A sum of squares for the extended Hubbard model on a star with three arms

The operator cᵢσ removes an electron of spin σ, with nᵢσ = c†ᵢσcᵢσ and nᵢ = nᵢ↑ + nᵢ↓. Summing over both spins, over all sites and over the bonds 1–2, 1–3, 1–4, H = −Σ t(c†ᵢσcⱼσ + h.c.) + Σ U nᵢ↑nᵢ↓ + Σ V nᵢnⱼ. There are N particles. Enclose the lowest eigenvalue E₀ for
  t = 3; U = 6; V = 1; N = 5

Bounds are rounded outwards (lower ones down, upper ones up). Unless stated otherwise, percentages come from the rounded numbers as printed.

The aim is to write the energy as a constant plus squares A†A, whose means cannot be negative. H is unchanged by complex conjugation, ↑ ↔ ↓ and the site permutations (2 3 4) and (2 3). Average the ground state over the group that these generate, and write ≃ between operators that then have equal means. Then H ≃ −36c†₁↑c₂↑ + 6n₁↑n₁↓ + 6n₁↑n₂↑ + 6n₁↑n₂↓ + 18n₂↑n₂↓. Take
  A₁ = 8c₁↑ − 6c₂↑ − 6c₃↑ − 3c₄↑ + 3n₁↓c₁↑ + 2n₂↓c₁↑ + 3n₃↑c₁↑ − 6n₄↓c₄↑
    A₁†A₁ = 64n₁↑ + 36n₂↑ + 36n₃↑ + 9n₄↑ + 57n₁↑n₁↓ + 36n₁↑n₂↓ + 57n₁↑n₃↑ + 72n₄↑n₄↓ + 12n₁↑n₁↓n₂↓ + 18n₁↑n₁↓n₃↑ + 12n₁↑n₂↓n₃↑ − (48c†₁↑c₂↑ + 48c†₁↑c₃↑ + 24c†₁↑c₄↑ − 36c†₂↑c₃↑ − 18c†₂↑c₄↑ − 18c†₃↑c₄↑ + 18n₁↓c†₁↑c₂↑ + 18n₁↓c†₁↑c₃↑ + 9n₁↓c†₁↑c₄↑ + 12n₂↓c†₁↑c₂↑ + 12n₂↓c†₁↑c₃↑ + 6n₂↓c†₁↑c₄↑ + 18n₃↑c†₁↑c₂↑ + 9n₃↑c†₁↑c₄↑ + 48n₄↓c†₁↑c₄↑ − 36n₄↓c†₂↑c₄↑ − 36n₄↓c†₃↑c₄↑ + 18n₁↓n₄↓c†₁↑c₄↑ + 12n₂↓n₄↓c†₁↑c₄↑ + 18n₃↑n₄↓c†₁↑c₄↑ + h.c.) ≃ 64n₁↑ + 81n₂↑ − 240c†₁↑c₂↑ + 144c†₂↑c₃↑ + 57n₁↑n₁↓ + 57n₁↑n₂↑ + 36n₁↑n₂↓ + 72n₂↑n₂↓ − 90n₁↑c†₁↓c₂↓ − 54n₂↑c†₁↑c₃↑ − 120n₂↑c†₁↓c₂↓ − 36n₂↑c†₁↓c₃↓ + 144n₂↑c†₂↓c₃↓ + 30n₁↑n₁↓n₂↑ + 12n₁↑n₂↑n₃↓ − 36n₁↑n₂↑c†₁↓c₂↓ − 24n₂↑n₃↑c†₁↓c₂↓ − 36n₂↑n₃↓c†₁↓c₂↓
  A₂ = 18c†₁↑ + 4c†₂↑ + 7c†₃↑ + 5c†₄↑ − 3n₁↓c†₁↑ + 6n₂↓c†₂↑ − 3n₃↑c†₁↑ − 2n₃↓c†₁↑
    A₂†A₂ = 414 − 324n₁↑ − 99n₁↓ − 16n₂↑ + 84n₂↓ − 148n₃↑ − 68n₃↓ − 25n₄↑ + 99n₁↑n₁↓ + 99n₁↑n₃↑ + 68n₁↑n₃↓ + 18n₁↓n₃↑ + 12n₁↓n₃↓ − 84n₂↑n₂↓ + 12n₃↑n₃↓ − 18n₁↑n₁↓n₃↑ − 12n₁↑n₁↓n₃↓ − 12n₁↑n₃↑n₃↓ − (72c†₁↑c₂↑ + 105c†₁↑c₃↑ + 90c†₁↑c₄↑ + 28c†₂↑c₃↑ + 20c†₂↑c₄↑ + 35c†₃↑c₄↑ − 12n₁↓c†₁↑c₂↑ − 21n₁↓c†₁↑c₃↑ − 15n₁↓c†₁↑c₄↑ + 108n₂↓c†₁↑c₂↑ + 42n₂↓c†₂↑c₃↑ + 30n₂↓c†₂↑c₄↑ − 12n₃↑c†₁↑c₂↑ − 15n₃↑c†₁↑c₄↑ − 8n₃↓c†₁↑c₂↑ − 14n₃↓c†₁↑c₃↑ − 10n₃↓c†₁↑c₄↑ − 18n₁↓n₂↓c†₁↑c₂↑ − 18n₂↓n₃↑c†₁↑c₂↑ − 12n₂↓n₃↓c†₁↑c₂↑ + h.c.) ≃ 414 − 423n₁↑ − 173n₂↑ − 534c†₁↑c₂↑ − 166c†₂↑c₃↑ + 99n₁↑n₁↓ + 111n₁↑n₂↑ + 86n₁↑n₂↓ − 72n₂↑n₂↓ + 96n₁↑c†₁↓c₂↓ + 54n₂↑c†₁↑c₃↑ − 188n₂↑c†₁↓c₂↓ + 36n₂↑c†₁↓c₃↓ − 144n₂↑c†₂↓c₃↓ − 30n₁↑n₁↓n₂↑ − 12n₁↑n₂↑n₂↓ + 36n₁↑n₂↑c†₁↓c₂↓ + 24n₂↑n₃↑c†₁↓c₂↓ + 36n₂↑n₃↓c†₁↓c₂↓
  A₃ = n₃↓ − 2n₁↑n₂↑
    A₃² = n₃↓ + 4n₁↑n₂↑ − 4n₁↑n₂↑n₃↓ ≃ n₂↑ + 4n₁↑n₂↑ − 4n₁↑n₂↑n₃↓
  A₄ = 2c†₁↑c†₄↓ + 7c†₄↑c†₄↓ (a Q condition, as squares of pairs c†c† are called)
    A₄†A₄ = 53 − 4n₁↑ − 49n₄↑ − 53n₄↓ + 4n₁↑n₄↓ + 49n₄↑n₄↓ − (14c†₁↑c₄↑ − 14n₄↓c†₁↑c₄↑ + h.c.) ≃ 53 − 4n₁↑ − 102n₂↑ − 28c†₁↑c₂↑ + 4n₁↑n₂↓ + 49n₂↑n₂↓ + 28n₂↑c†₁↓c₂↓
  (Σn − 5) ≃ −5 + 2n₁↑ + 6n₂↑, whose mean is 0
Let W = A₁†A₁ + A₂†A₂ + 3A₃² + 11A₄†A₄ + 202(Σn − 5), and compare it with the energy term by term:
operator | coefficient in W | in 30H
c†₁↑c₂↑ | −240 − 534 + 11·(−28) = −1082 | −1080
n₁↑n₁↓ | 57 + 99 = 156 | 180
n₂↑n₂↓ | 72 − 72 + 11·49 = 539 | 540
n₁↑n₂↑ | 57 + 111 + 3·4 = 180 | 180
n₁↑n₂↓ | 36 + 86 + 11·4 = 166 | 180
n₁↑ | 64 − 423 + 11·(−4) + 202·2 = 1 | 0
n₂↑c†₁↓c₂↓ | −120 − 188 + 11·28 = 0 | 0
n₂↑ | 81 − 173 + 3 + 11·(−102) + 202·6 = 1 | 0
c†₂↑c₃↑ | 144 − 166 = −22 | 0
n₁↑c†₁↓c₂↓ | −90 + 96 = 6 | 0
n₂↑c†₂↓c₃↓ | 144 − 144 = 0 | 0
n₂↑c†₁↑c₃↑ | −54 + 54 = 0 | 0
n₂↑c†₁↓c₃↓ | −36 + 36 = 0 | 0
n₁↑n₂↑c†₁↓c₂↓ | −36 + 36 = 0 | 0
n₁↑n₁↓n₂↑ | 30 − 30 = 0 | 0
n₂↑n₃↑c†₁↓c₂↓ | −24 + 24 = 0 | 0
n₂↑n₃↓c†₁↓c₂↓ | −36 + 36 = 0 | 0
n₁↑n₂↑n₃↓ | 12 + 3·(−4) = 0 | 0
n₁↑n₂↑n₂↓ | −12 | 0
1 | 414 + 11·53 + 202·(−5) = −13 | 0
So 30H ≃ W + 13 − n₁↑ − n₂↑ + 2c†₁↑c₂↑ + 22c†₂↑c₃↑ + 24n₁↑n₁↓ + 14n₁↑n₂↓ + n₂↑n₂↓ − 6n₁↑c†₁↓c₂↓ + 12n₁↑n₂↑n₂↓. As ⟨W⟩ ≥ 0 and products of n's have means in [0, 1] and the other terms in [−½, ½], E₀ ≥ (13 − 1 − 1 − 1 − 11 − 3)/30 = −2/15 ≥ −0.1334.

For an upper bound, take the state (unnormalized; a ket lists its sites' occupations 0, ↑, ↓ or 2, and its own creation operators stand in the order of those sites, ↑ before ↓):
  2|22↑0⟩ − 2|220↑⟩ + 3|2↑↓↑⟩ − 4|2↓↑↑⟩ − 2|↑2↑↓⟩ − 4|↑2↓↑⟩ − 4|↑↓2↑⟩ + 3|↑↓↑2⟩ + 6|↓2↑↑⟩ + 4|↓↑2↑⟩ − 6|022↑⟩ + 4|02↑2⟩ on sites 1, 2, 3 and 4, with ⟨c†₁↑c₂↑⟩ = ⟨c†₁↓c₃↓⟩ = ⟨n₁↓n₂↓⟩ = 30/91, ⟨c†₁↓c₂↓⟩ = 18/91, ⟨c†₁↑c₃↑⟩ = 24/91, ⟨c†₁↑c₄↑⟩ = 10/91, ⟨c†₁↓c₄↓⟩ = 20/91, ⟨n₁↑n₁↓⟩ = 33/182, ⟨n₂↑n₂↓⟩ = 58/91, ⟨n₃↑n₃↓⟩ = 34/91, ⟨n₄↑n₄↓⟩ = ⟨n₁↓n₃↓⟩ = 25/182, ⟨n₁↑n₂↑⟩ = 37/182, ⟨n₁↑n₂↓⟩ = ⟨n₁↓n₂↑⟩ = 69/182, ⟨n₁↑n₃↑⟩ = 7/26, ⟨n₁↑n₃↓⟩ = 41/182, ⟨n₁↓n₃↑⟩ = 36/91, ⟨n₁↑n₄↑⟩ = 5/13, ⟨n₁↑n₄↓⟩ = 1/14, ⟨n₁↓n₄↑⟩ = 81/182, ⟨n₁↓n₄↓⟩ = 0
This gives −12·(30/91) − 6·(18/91) − 6·(24/91) − 6·(10/91) − 6·(20/91) = −792/91 from the hopping and 6·(33/182) + 6·(58/91) + 6·(34/91) + 7·(25/182) + 37/182 + 2·(69/182) + 30/91 + 7/26 + 41/182 + 36/91 + 5/13 + 1/14 + 81/182 = 1019/91 from the interaction. So ⟨H⟩ = 227/91 ≤ 2.4946.

Hence −0.1334 ≤ E₀ ≤ 2.4946, a gap of 30% of the energy that the trial state gains by hopping (8.703). Numerically (uncertified) E₀ ≈ 1.4597, so the lower bound has 61% of the slack. Of the unrounded lower bound's slack in the ground state, in shares rounded to add up, the squares in turn hold 14%, 18%, 6%, 10%, and the leftover terms 52%.